Four particles with springs and a Gaussian core in one dimension: the lowest level of each permutation symmetry

Four particles of equal mass move in the one-dimensional continuum at zero total momentum, with H = Σpᵢ²/2m + Σv(rᵢⱼ) over 6 pairs and v(r) = r² + 2 exp(−(r/0.5)²). Units are ħ = m = 1. Functions of their positions are sorted by Young diagrams, from the symmetric [4] to the antisymmetric [1,1,1,1]. Bound the bottom E of the spectrum for each diagram. Which orderings follow?

Bounds and ranges are rounded outwards (lower ends down, upper ends up). Gaps come from the printed numbers.

Pairs. At zero total momentum H is the sum over pairs of ap² + v with a = 2/4 (Hall–Post), so an even pair is above that operator's lowest even level, and an odd pair above its lowest odd one. These are at least 1.584 and 2.357. On average, even pairs outnumber odd ones by the diagram's content, Σ(column − row).
Stars. H is also half the sum, over each choice of a central particle, of the others moving independently around it in ap² + v with a = 1/3 (Lévy-Leblond). They must fill its levels as if each column of the diagram were one kind of fermion. Let Fₙ be the sum of the lowest n, and F′ₙ the same for particles that must vanish at the centre, which see each odd level twice. A column of length n then contributes [(4 − n)Fₙ + nF′ₙ₋₁]/2. The lowest states are at or above 1.491, 2.016, 3.341 and 4.306.
diagram | content | even, odd pairs | pairs: E ≥ | star sum | stars: E ≥
[4] | 6 | 6, 0 | 9.50 | 6 F₁ | 8.94
[3,1] | 2 | 4, 2 | 11.05 | F₂ + F′₁ + 3 F₁ | 9.99
[2,2] | 0 | 3, 3 | 11.82 | 2 F₂ + 2 F′₁ | 11.04
[2,1,1] | −2 | 2, 4 | 12.59 | 0.5 F₃ + 1.5 F′₂ + 1.5 F₁ | 11.70
[1,1,1,1] | −6 | 0, 6 | 14.14 | 2 F′₃ | 16.67
Stars beat pairs for [1,1,1,1].

Upper bounds come from one determinant for each column, a product that has exactly that symmetry because the columns fill nested sets of oscillator orbitals, the lowest being exp(−r²/2s). With Q quanta, their internal kinetic energy is (Q + 1.5)/2s, and their potential energy is a sum of Talmi integrals Iₖ, the means of v in the densities r²ᵏ exp(−r²/2s). As v is convex in r², any tangent α + λr² lies below it, and that solvable problem bounds E from the same side (envelope theory). The gap to the best lower bound is relative to the trial state's kinetic energy.
diagram | Q | ⟨V⟩ | s | E ≤ | envelope: E ≥ | gap
[4] | 0 | 6I₀ | 0.568 | 9.83 | 5.93 | 25%
[3,1] | 1 | 4I₀ + 2I₁ | 0.462 | 11.42 | 7.87 | 14%
[2,2] | 2 | (11/4)I₀ + (5/2)I₁ + (3/4)I₂ | 0.42 | 13.27 | 10.26 | 35%
[2,1,1] | 3 | (15/8)I₀ + (33/8)I₁ − (15/8)I₂ + (15/8)I₃ | 0.403 | 15.54 | 12.88 | 48%
[1,1,1,1] | 6 | (475/64)I₁ − (159/16)I₂ + (465/32)I₃ − (175/16)I₄ + (315/64)I₅ | 0.377 | 22.68 | 21.22 | 15%

What follows. The bounds order 9 of the 10 pairs of diagrams, through chains of these steps: [4] is below [3,1]; [3,1] is below [2,2] and [2,1,1]; [2,2] and [2,1,1] are below [1,1,1,1]. The step from [4] to [3,1] costs between 1.22 and 1.92.